From DQG towards DQG+T1+T2, one inequality at a time: fluoroallene (H₂CCCHF), (4e, 4o)

The model geometry is Cs, with these bond lengths in Å: C1–C2 1.29; C2–C3 1.30; C3–F 1.35; C1–H1, C1–H2 1.08; C3–H3 1.08. Angles: C1–C2–C3 180°, F–C3–C2 123°, H1–C1–C2 122°, H3–C3–C2 125°. Dihedrals: H1–C1–C3–F −91°, H3–C3–C1–H1 89°. H is the Coulomb Hamiltonian of 4 electrons in the 4 natural orbitals of a ¹A′ CASSCF/cc-pVDZ solution, with 13 inner orbitals (11 a′, 2 a″) kept full. This finite model is defined by its integrals in double precision, and its lower bounds say nothing about the continuum.

Orbitals (Cs labels; main atomic weights):
1 (a″): π(C2–C3); C3 2p 49%, C2 2p 48%
2 (a′): π(C1–C2); C1 2p 50%, C2 2p 48%
3 (a′): π*(C1–C2); C1 2p 50%, C2 2p 47%
4 (a″): π*(C2–C3); C2 2p 48%, C3 2p 47%

The determinant Φ with occupations |2200⟩ lies at −214.7149 hartree. E is H's lowest singlet eigenvalue, in millihartree (mEh) from there, and −E will be called the correlation energy. Starting from the DQG lower bound, how much does each short violated inequality of type T1 or T2 buy?

Energy bounds are rounded outwards (lower ones down, upper ones up). The gaps and percentages that follow come from the printed numbers.

⟨H⟩ is linear in the one- and two-electron density matrices (the moments), so its minimum under conditions that every state obeys is a lower bound, here certified in interval arithmetic. The minimizing moments are called the optimum. With annihilators a, occupations n = a†a and their total N, ⟨B†B⟩ ≥ 0 for any linear combination B of monomials aa (D), a†a† (Q) or a†a (G). For aaa (T1) or a†aa (T2), the three-electron terms cancel in ⟨B†B + BB†⟩ ≥ 0. The moments are spin-invariant, and obey the sum rules ⟨X(N − 4)⟩ = ⟨XS_z⟩ = 0 for X = 1 or a†a.

Full CI (12 ¹A′ functions) gives a state Ψ with the leading weights |2200⟩ 0.9251, |2020⟩ 0.0370, |0202⟩ 0.0348, |1111⟩ 0.0016, |0022⟩ 0.0015 and occupations 1.926, 1.921, 0.079, 0.074. Ψ proves E ≤ −55.3438 and is numerically exact, so a lower bound's gap to that is its own slack. DQG gives E ≥ −56.647, a gap of 2.4% of the correlation energy, and DQG+T1+T2 gives E ≥ −55.3514 (0.014%, in 0.2 s). Each step below finds a few monomials that expose a violation in the last optimum, imposes the condition on all their combinations (a small block of its matrix), and minimizes again. Progress is given as a share of the way from DQG to DQG+T1+T2. Moments are uncertified, and those of the DQG optimum include the occupations 1.925, 1.920, 0.080, 0.075.

Step 1. The optimum violates T1 on orbitals 1 [π(C2–C3)], 2 [π(C1–C2)], 3 [π*(C1–C2)] and 4 [π*(C2–C3)]. Take B₁ = a₃↑a₁↓a₁↑ and B₂ = a₄↑a₂↓a₁↑ (braces are anticommutators).
rounded mean of | Ψ | DQG
{B₁†, B₁} = n₁↑n₁↓n₃↑ + (1−n₁↑)(1−n₁↓)(1−n₃↑) = 1 − n₁↑ − n₁↓ − n₃↑ + n₁↑n₁↓ + n₁↑n₃↑ + n₁↓n₃↑ | 0.0718 | 0.0697
{B₂†, B₂} = n₁↑n₂↓n₄↑ + (1−n₁↑)(1−n₂↓)(1−n₄↑) | 0.0009 | 0.0000
{B₁†, B₂} = [n₁↑ + (1−n₁↑)]a†₁↓a†₃↑a₄↑a₂↓ = a†₁↓a†₃↑a₄↑a₂↓ | 0.0079 | 0.0116
In the last column B₂ has a mean square of about zero, which by Cauchy–Schwarz leaves no room for such a cross term. For B = B₁ − 4B₂, ⟨B†B + BB†⟩ = 0.0697 + 16×0.0000 − 8×0.0116 = −0.0231, against 0.0230 in Ψ. Then E ≥ −55.895, up by 0.752, and 58% of the way.

Step 2. The optimum violates T2 on orbitals 1 [π(C2–C3)], 2 [π(C1–C2)], 3 [π*(C1–C2)] and 4 [π*(C2–C3)]. Take B₁ = a†₁↓a₂↓a₂↑ and B₂ = a†₄↓a₃↓a₂↑.
rounded mean of | Ψ | after step 1
{B₁†, B₁} = (1−n₁↓)n₂↑n₂↓ + n₁↓(1−n₂↑)(1−n₂↓) = n₁↓ − n₁↓n₂↑ − n₁↓n₂↓ + n₂↑n₂↓ | 0.0719 | 0.0698
{B₂†, B₂} = n₂↑n₃↓(1−n₄↓) + (1−n₂↑)(1−n₃↓)n₄↓ | 0.0008 | −0.0006
{B₁†, B₂} = [n₂↑ + (1−n₂↑)]a†₂↓a†₄↓a₃↓a₁↓ = a†₂↓a†₄↓a₃↓a₁↓ | 0.0072 | 0.0102
The last column's −0.0006 for B₂ is already impossible, and the cross term makes it worse. For B = B₁ − 4B₂, ⟨B†B + BB†⟩ = 0.0698 − 16×0.0006 − 8×0.0102 = −0.0214, against 0.0271 in Ψ. Then E ≥ −55.561, up by 0.334, and 84% of the way.

Step 3. The optimum violates T2 on orbitals 1 [π(C2–C3)], 2 [π(C1–C2)], 3 [π*(C1–C2)] and 4 [π*(C2–C3)]. Take B₁ = a†₃↓a₄↑a₂↓ and B₂ = a†₃↓a₃↑a₁↓.
rounded mean of | Ψ | after step 2
{B₁†, B₁} = n₂↓(1−n₃↓)n₄↑ + (1−n₂↓)n₃↓(1−n₄↑) = n₃↓ − n₂↓n₃↓ + n₂↓n₄↑ − n₃↓n₄↑ | 0.0718 | 0.0734
{B₂†, B₂} = n₁↓n₃↑(1−n₃↓) + (1−n₁↓)(1−n₃↑)n₃↓ | 0.0009 | 0.0004
{B₁†, B₂} = [(1−n₃↓) + n₃↓]a†₂↓a†₄↑a₃↑a₁↓ = a†₂↓a†₄↑a₃↑a₁↓ | 0.0079 | 0.0082
In the last column the cross term's size exceeds the Cauchy–Schwarz limit √(0.0734×0.0004) = 0.0054. For B = B₁ − 7B₂, ⟨B†B + BB†⟩ = 0.0734 + 49×0.0004 − 14×0.0082 = −0.0218, against 0.0053 in Ψ. Then E ≥ −55.547, up by 0.014, and 85% of the way.

Step 4. The optimum violates T1 on orbitals 1 [π(C2–C3)], 2 [π(C1–C2)] and 4 [π*(C2–C3)]. Take B₁ = a₄↑a₂↓a₂↑ and B₂ = a₄↑a₁↓a₁↑.
rounded mean of | Ψ | after step 3
{B₁†, B₁} = n₂↑n₂↓n₄↑ + (1−n₂↑)(1−n₂↓)(1−n₄↑) = 1 − n₂↑ − n₂↓ − n₄↑ + n₂↑n₂↓ + n₂↑n₄↑ + n₂↓n₄↑ | 0.0718 | 0.0735
{B₂†, B₂} = n₁↑n₁↓n₄↑ + (1−n₁↑)(1−n₁↓)(1−n₄↑) | 0.0001 | 0.0001
{B₁†, B₂} = [n₄↑ + (1−n₄↑)]a†₂↑a†₂↓a₁↓a₁↑ = a†₂↑a†₂↓a₁↓a₁↑ | 0.0023 | 0.0062
In the last column the cross term's size exceeds the Cauchy–Schwarz limit √(0.0735×0.0001) = 0.0027. For B = B₁ − 8B₂, ⟨B†B + BB†⟩ = 0.0735 + 64×0.0001 − 16×0.0062 = −0.0193, against 0.0414 in Ψ. Then E ≥ −55.486, up by 0.061, and 90% of the way.

Step 5. The optimum violates T1 on orbitals 1 [π(C2–C3)], 2 [π(C1–C2)], 3 [π*(C1–C2)] and 4 [π*(C2–C3)]. Take B₁ = a₃↑a₁↓a₁↑ and B₂ = a₄↑a₂↑a₁↓.
rounded mean of | Ψ | after step 4
{B₁†, B₁} = n₁↑n₁↓n₃↑ + (1−n₁↑)(1−n₁↓)(1−n₃↑) = 1 − n₁↑ − n₁↓ − n₃↑ + n₁↑n₁↓ + n₁↑n₃↑ + n₁↓n₃↑ | 0.07178 | 0.07379
{B₂†, B₂} = n₁↓n₂↑n₄↑ + (1−n₁↓)(1−n₂↑)(1−n₄↑) | 0.00071 | 0.00067
{B₁†, B₂} = −[n₁↓ + (1−n₁↓)]a†₁↑a†₃↑a₄↑a₂↑ = −a†₁↑a†₃↑a₄↑a₂↑ | −0.00716 | −0.00790
For B = B₁ + 8B₂, the last column gives ⟨B†B + BB†⟩ = 0.07379 + 64×0.00067 − 16×0.00790 = −0.00973, against 0.00266 in Ψ. Then E ≥ −55.455, up by 0.031, and 92% of the way.

Step 6. The optimum violates T1 on orbitals 1 [π(C2–C3)], 2 [π(C1–C2)], 3 [π*(C1–C2)] and 4 [π*(C2–C3)]. Take B₁ = a₄↓a₃↑a₂↑ and B₂ = a₄↓a₄↑a₁↑.
rounded mean of | Ψ | after step 5
{B₁†, B₁} = n₂↑n₃↑n₄↓ + (1−n₂↑)(1−n₃↑)(1−n₄↓) = 1 − n₂↑ − n₃↑ − n₄↓ + n₂↑n₃↑ + n₂↑n₄↓ + n₃↑n₄↓ | 0.00087 | 0.00093
{B₂†, B₂} = n₁↑n₄↑n₄↓ + (1−n₁↑)(1−n₄↑)(1−n₄↓) | 0.00007 | 0.00014
{B₁†, B₂} = [n₄↓ + (1−n₄↓)]a†₂↑a†₃↑a₄↑a₁↑ = a†₂↑a†₃↑a₄↑a₁↑ | 0.00025 | 0.00054
For B = B₁ − 2B₂, the last column gives ⟨B†B + BB†⟩ = 0.00093 + 4×0.00014 − 4×0.00054 = −0.00067, against 0.00015 in Ψ. Then E ≥ −55.455, with no visible gain.

Step 7. The optimum violates T1 on orbitals 1 [π(C2–C3)], 2 [π(C1–C2)], 3 [π*(C1–C2)] and 4 [π*(C2–C3)]. Take B₁ = a₃↑a₁↓a₁↑, B₂ = a₄↑a₂↓a₁↑ and B₃ = a₄↑a₃↑a₁↓.
rounded mean of | Ψ | after step 6
{B₁†, B₁} = n₁↑n₁↓n₃↑ + (1−n₁↑)(1−n₁↓)(1−n₃↑) = 1 − n₁↑ − n₁↓ − n₃↑ + n₁↑n₁↓ + n₁↑n₃↑ + n₁↓n₃↑ | 0.07178 | 0.07429
{B₂†, B₂} = n₁↑n₂↓n₄↑ + (1−n₁↑)(1−n₂↓)(1−n₄↑) | 0.00087 | 0.00092
{B₃†, B₃} = n₁↓n₃↑n₄↑ + (1−n₁↓)(1−n₃↑)(1−n₄↑) | 0.00001 | 0.00000
{B₁†, B₂} = [n₁↑ + (1−n₁↑)]a†₁↓a†₃↑a₄↑a₂↓ = a†₁↓a†₃↑a₄↑a₂↓ | 0.00788 | 0.00826
{B₁†, B₃} = [n₁↓n₃↑ − (1−n₁↓)(1−n₃↑)]a†₁↑a₄↑ = −(1 − n₁↓ − n₃↑)a†₁↑a₄↑ | 0.00000 | −0.00011
{B₂†, B₃} = [n₄↑ + (1−n₄↑)]a†₁↑a†₂↓a₃↑a₁↓ = a†₁↑a†₂↓a₃↑a₁↓ | 0.00000 | 0.00008
For B = B₁ − 7B₂ + 7B₃, the last column gives ⟨B†B + BB†⟩ = 0.07429 + 49×0.00092 + 49×0.00000 − 14×0.00826 − 14×0.00011 − 98×0.00008 = −0.00565, against 0.00458 in Ψ. Then E ≥ −55.454, up by 0.001, and 92% of the way.

Step 8. The optimum violates T1 on orbitals 1 [π(C2–C3)], 2 [π(C1–C2)], 3 [π*(C1–C2)] and 4 [π*(C2–C3)]. Take B₁ = a₄↑a₂↓a₂↑, B₂ = a₃↑a₂↑a₁↓ and B₃ = a₄↑a₃↑a₂↓.
rounded mean of | Ψ | after step 7
{B₁†, B₁} = n₂↑n₂↓n₄↑ + (1−n₂↑)(1−n₂↓)(1−n₄↑) = 1 − n₂↑ − n₂↓ − n₄↑ + n₂↑n₂↓ + n₂↑n₄↑ + n₂↓n₄↑ | 0.07178 | 0.07428
{B₂†, B₂} = n₁↓n₂↑n₃↑ + (1−n₁↓)(1−n₂↑)(1−n₃↑) | 0.00087 | 0.00092
{B₃†, B₃} = n₂↓n₃↑n₄↑ + (1−n₂↓)(1−n₃↑)(1−n₄↑) | 0.00001 | 0.00001
{B₁†, B₂} = −[n₂↑ + (1−n₂↑)]a†₂↓a†₄↑a₃↑a₁↓ = −a†₂↓a†₄↑a₃↑a₁↓ | −0.00788 | −0.00828
{B₁†, B₃} = −[n₂↓n₄↑ − (1−n₂↓)(1−n₄↑)]a†₂↑a₃↑ = (1 − n₂↓ − n₄↑)a†₂↑a₃↑ | −0.00002 | −0.00016
{B₂†, B₃} = −[n₃↑ + (1−n₃↑)]a†₁↓a†₂↑a₄↑a₂↓ = −a†₁↓a†₂↑a₄↑a₂↓ | 0.00000 | −0.00012
For B = B₁ + 7B₂ + 7B₃, the last column gives ⟨B†B + BB†⟩ = 0.07428 + 49×0.00092 + 49×0.00001 − 14×0.00828 − 14×0.00016 − 98×0.00012 = −0.01007, against 0.00430 in Ψ. Then E ≥ −55.448, up by 0.006, and 93% of the way.

Some later steps, taken in the same way:
step | type | the block's lowest eigenvalue | E ≥ | of the way | gap over −E
10 | T1 | −0.00011 | −55.410 | 95% | 0.12%
15 | T1 | −0.000018 | −55.397 | 96% | 0.096%
20 | T1 | −0.000006 | −55.392 | 97% | 0.087%
25 | T1 | −0.000002 | −55.391 | 97% | 0.085%

At step 10, withdrawing the block of step 1, 2, 3, 4, 5, 6, 7 or 8 would cost under 0.001, under 0.001, under 0.001, 0.033, under 0.001, under 0.001, 0.013 or 0.019 mEh. After step 25 the search finds nothing more to add. After step 25, the whole matrix still has an eigenvalue of −0.00021 in T2.